Counting the levels of a sum of two powers

In the continuum in three dimensions, H = −∇² + V(r) (ħ = 1, mass ½), with V(r) = r^(3/2) − 4/r. For E = 12, 9 and 6, limit the number N(ℓ) of levels below E with angular momentum ℓ, and the total Σ(2ℓ + 1)N(ℓ).

Limits and their constants are rounded outwards to the digits shown (lower ones down, upper ones up), before being turned into whole counts. The tables' limits and the percentages come from the printed numbers.

In t = ln r, N(ℓ) counts the levels of −d²/dt² − q below −λ², where λ = ℓ + ½ and q = r²(E − V). At E = 12, q = 4r + 12r² − r^(7/2), which peaks at r ≈ 3.7 and vanishes at 5.45. As q ≤ 81.66 ≤ 9.5², only ℓ ≤ 8 can count (Hardy). Each nodal interval needs its own share of ∫q₊^p dt, where q₊ = max(q, 0) (Bargmann for p = 1, otherwise Glaser–Martin–Grosse–Thirring):
∫q₊ dt ≈ 92.041, times 1/2, gives N ≤ 46.03/λ
∫q₊² dt ≈ 4937.8, times 3/16, gives N ≤ 925.9/λ³
∫q₊⁴ dt ≈ 2.2499×10⁷, times 945/8192, gives N ≤ 2596000/λ⁷
∫√q₊ dt ≈ 16.917, times 2/π, gives N ≤ 10.77, as V is monotonic (Calogero–Cohn)
Solvable wells in t, with y ∝ r^b, give both limits. Morse's c + A(2y − y²) has ⌈(√A − √(λ² − c))/|b| − ½⌉ levels. A negative count means none. Interval arithmetic proves:
(a) Aimed at ℓ = 0, y = (r/3.7)² allows q ≥ 81(2y − y²), so N ≥ ⌈4.000 − λ/2⌉.
(b) Aimed at ℓ = 0, y = (r/3.7)^(3/2) allows q ≤ 0.02 + 83(2y − y²), so N ≤ ⌈5.574 − 2√(λ² − 0.02)/3⌉.
The table has the three integral limits that depend on λ, which are to be rounded down, and the lettered ones, which are to be rounded up. Then come the range that all the limits prove, Calogero and Cohn's included, and the true N from a validated node count.
ℓ | p=1 | p=2 | p=4 | (a) | (b) | proved | N
0 | 92.1 | 7410 | 333000000 | 3.75 | 5.26 | 4–6 | 5
1 | 30.7 | 275 | 152000 | 3.25 | 4.58 | 4–5 | 4
2 | 18.5 | 59.3 | 4260 | 2.75 | 3.92 | 3–4 | 4
3 | 13.2 | 21.6 | 404 | 2.25 | 3.25 | 3–4 | 3
4 | 10.3 | 10.2 | 69.5 | 1.75 | 2.58 | 2–3 | 3
5 | 8.37 | 5.57 | 17.1 | 1.25 | 1.91 | 2 | 2
6 | 7.09 | 3.38 | 5.30 | 0.75 | 1.25 | 1–2 | 1
7 | 6.14 | 2.20 | 1.95 | 0.25 | 0.58 | 1 | 1
8 | 5.42 | 1.51 | 0.81 | −0.25 | −0.09 | 0 | 0
The total, 135, is bracketed by 4 + 12 + 15 + 21 + 18 + 22 + 13 + 15 = 120 and 6 + 15 + 20 + 28 + 27 + 22 + 26 + 15 = 159. For ℓ ≤ 8, Bargmann alone allows 807, and all the integrals 359. Numerically, as λ rises from ½, N drops at λ ≈ 1.13, 2.78, 4.54, 6.33 and 8.13. These have Σλ ≈ 22.91 and Σλ³ ≈ 907.5, which are 50% and 98% of their Lieb–Thirring limits, 46.03 and 925.9.

At E = 9, q = 4r + 9r² − r^(7/2), which peaks at r ≈ 3.1 and vanishes at 4.60. As q ≤ 46.45 ≤ 7.5², only ℓ ≤ 6 can count. The integrals are about 53.974, 1634.0, 2401000 and 13.310, so N ≤ 26.99/λ, 306.4/λ³, 277000/λ⁷ and 8.48.
(a) Aimed at ℓ = 0, y = (r/3.1)² allows q ≥ 46(2y − y²), so N ≥ ⌈2.891 − λ/2⌉.
(b) Aimed at ℓ = 0, y = (r/3.1)^(3/2) allows q ≤ 0.04 + 47(2y − y²), so N ≤ ⌈4.071 − 2√(λ² − 0.04)/3⌉.
ℓ | p=1 | p=2 | p=4 | (a) | (b) | proved | N
0 | 53.98 | 2460 | 35500000 | 2.64 | 3.77 | 3–4 | 4
1 | 17.994 | 90.8 | 16300 | 2.14 | 3.08 | 3–4 | 3
2 | 10.8 | 19.7 | 454 | 1.64 | 2.41 | 2–3 | 2
3 | 7.72 | 7.15 | 43.1 | 1.14 | 1.75 | 2 | 2
4 | 5.998 | 3.37 | 7.42 | 0.64 | 1.08 | 1–2 | 1
5 | 4.91 | 1.85 | 1.82 | 0.14 | 0.41 | 1 | 1
6 | 4.16 | 1.12 | 0.57 | −0.36 | −0.26 | 0 | 0
The total, 57, is bracketed by 3 + 9 + 10 + 14 + 9 + 11 = 56 and 4 + 12 + 15 + 14 + 18 + 11 = 74.

At E = 6, q = 4r + 6r² − r^(7/2), which peaks at r ≈ 2.5 and vanishes at 3.69. As q ≤ 22.81 ≤ 5.5², only ℓ ≤ 4 can count. The integrals are about 28.033, 411.75, 145000 and 9.9794, so N ≤ 14.02/λ, 77.21/λ³, 16730/λ⁷ and 6.36.
(a) Aimed at ℓ = 0, y = (r/2.5)² allows q ≥ 22(2y − y²), so N ≥ ⌈1.845 − λ/2⌉.
(b) Aimed at ℓ = 0, y = (r/2.5)^(3/2) allows q ≤ 0.1 + 23(2y − y²), so N ≤ ⌈2.698 − 2√(λ² − 0.1)/3⌉.
ℓ | p=1 | p=2 | p=4 | (a) | (b) | proved | N
0 | 28.1 | 618 | 2150000 | 1.59 | 2.44 | 2–3 | 3
1 | 9.35 | 22.9 | 980 | 1.09 | 1.73 | 2 | 2
2 | 5.61 | 4.95 | 27.5 | 0.59 | 1.05 | 1–2 | 1
3 | 4.01 | 1.81 | 2.61 | 0.09 | 0.38 | 1 | 1
4 | 3.12 | 0.85 | 0.45 | −0.41 | −0.29 | 0 | 0
The total, 21, is bracketed by 2 + 6 + 5 + 7 = 20 and 3 + 6 + 10 + 7 = 26.